Barta's bound for the Heisenberg model on a 12-site fragment of the honeycomb lattice

For 12 spins 1/2, H = Σ Sᵢ·Sⱼ over 12 bonds: 1–3, 2–6, 3–7, 4–5, 4–8, 5–9, 6–10, 7–8, 8–11, 9–10, 9–12, 11–12. Bound the lowest energy E with total Sᶻ = 0, and the step from E to the lowest energy with Sᶻ = 1.

Bounds are rounded outwards (lower ones down, upper ones up) unless marked “about”. Errors and the step's range come from the printed bounds.

Rotating the sublattice {1,4,6,7,9,11} by π about z (Marshall) makes every exchange element −1/2, so E ≥ min Hψ/ψ for any ψ > 0 on the 924 configurations with 6 spins down. By Lieb–Mattis the ground state has spin (6 − 6)/2 = 0, so E is its energy. If a counts antiparallel bonds, ψ = 1 has Hψ/ψ = 3 − a. As a is at most 12 and averages 12×2×6×6/(12×11) = 72/11, −9 ≤ E ≤ −3.545.

Take ψ = tᵃ with t = 1.38. Exchanging an antiparallel bond's spins adds −½t^(the change in a) to the diagonal energy. The worst configuration at each a:
a | configurations | down spins of the worst | Hψ/ψ
12 | 2 | {1,4,6,7,9,11} | −3 − ½(2t⁻¹ + 4t⁻² + 6t⁻³) ≥ −5.917
11 | 4 | {1,2,4,7,9,11} | −2.5 − ½(t + 2t⁻¹ + 3t⁻² + 5t⁻³) ≥ −5.654
10 | 26 | {1,5,6,7,9,11} | −2 − ½(t² + 6t⁻¹ + 3t⁻²) ≥ −5.914
9 | 84 | {1,2,5,7,9,11} | −1.5 − ½(t² + 2t + 4t⁻¹ + 2t⁻²) ≥ −5.807
8 | 156 | {2,3,5,7,9,11} | −1 − ½(t² + 4t + 2t⁻¹ + t⁻²) ≥ −5.700
7 | 200 | {1,2,4,8,10,11} | −0.5 − ½(t³ + 2t² + 2t + t⁻¹ + t⁻²) ≥ −5.724
6 | 194 | {1,4,6,8,10,11} | −½(2t³ + 2t² + 2t) ≥ −5.913
5 | 148 | {3,4,6,7,8,10} | 0.5 − ½(2t³ + t² + 2t) ≥ −4.461
4 | 90 | {1…6} | 1 − ½(2t³ + 2t²) ≥ −3.533
3 | 12 | {1,2,3,4,7,8} | 1.5 − ½(t³ + t² + t) ≥ −1.457
2 | 8 | {1,3,4,5,7,8} | 2 − ½(2t³) ≥ −0.629
So E ≥ −5.917. Raising t worsens the row a = 6, and lowering it a = 12. Numerically, those values of a hold 1.9% and 15% of the true state's weight.

For comparison, H is the sum of the stars of 1, 2 and 3 bonds around {1,4,6,7,9,11}, with the minima −(1 + 2)/4, −(2 + 2)/4 and −(3 + 2)/4, so E ≥ −0.75 − 4×1 − 1.25 = −6.

The eigenvector certifies −5.29831 ≤ E ≤ −5.29830. Barta's and Rayleigh's bounds, each optimized, with parameters counted after symmetry and errors relative to that upper end:
  tᵃ (1 parameter): −5.916 (12%) and −5.046 (4.8%)
  a factor per bond (5 parameters): −5.688 (7.4%) and −5.188 (2.1%)
  + pairs at distance 2 (10 parameters): −5.609 (5.9%) and −5.242 (1.1%)
  + all pairs (22 parameters, 0.1 s): −5.413 (2.2%) and −5.283 (0.29%)
Rayleigh's best t is about 1.670, and at its unrounded value Barta's bound is about −9.1.

With 5 spins down, such functions give [−5.17, −5.0678]. So by them alone the singlet–triplet gap lies between −5.17 + 5.283 = 0.113 and −5.0678 + 5.413 = 0.3452. That sector's eigenvector certifies [−5.07055, −5.07054], and the two eigenvectors narrow the difference to [0.22775, 0.22777].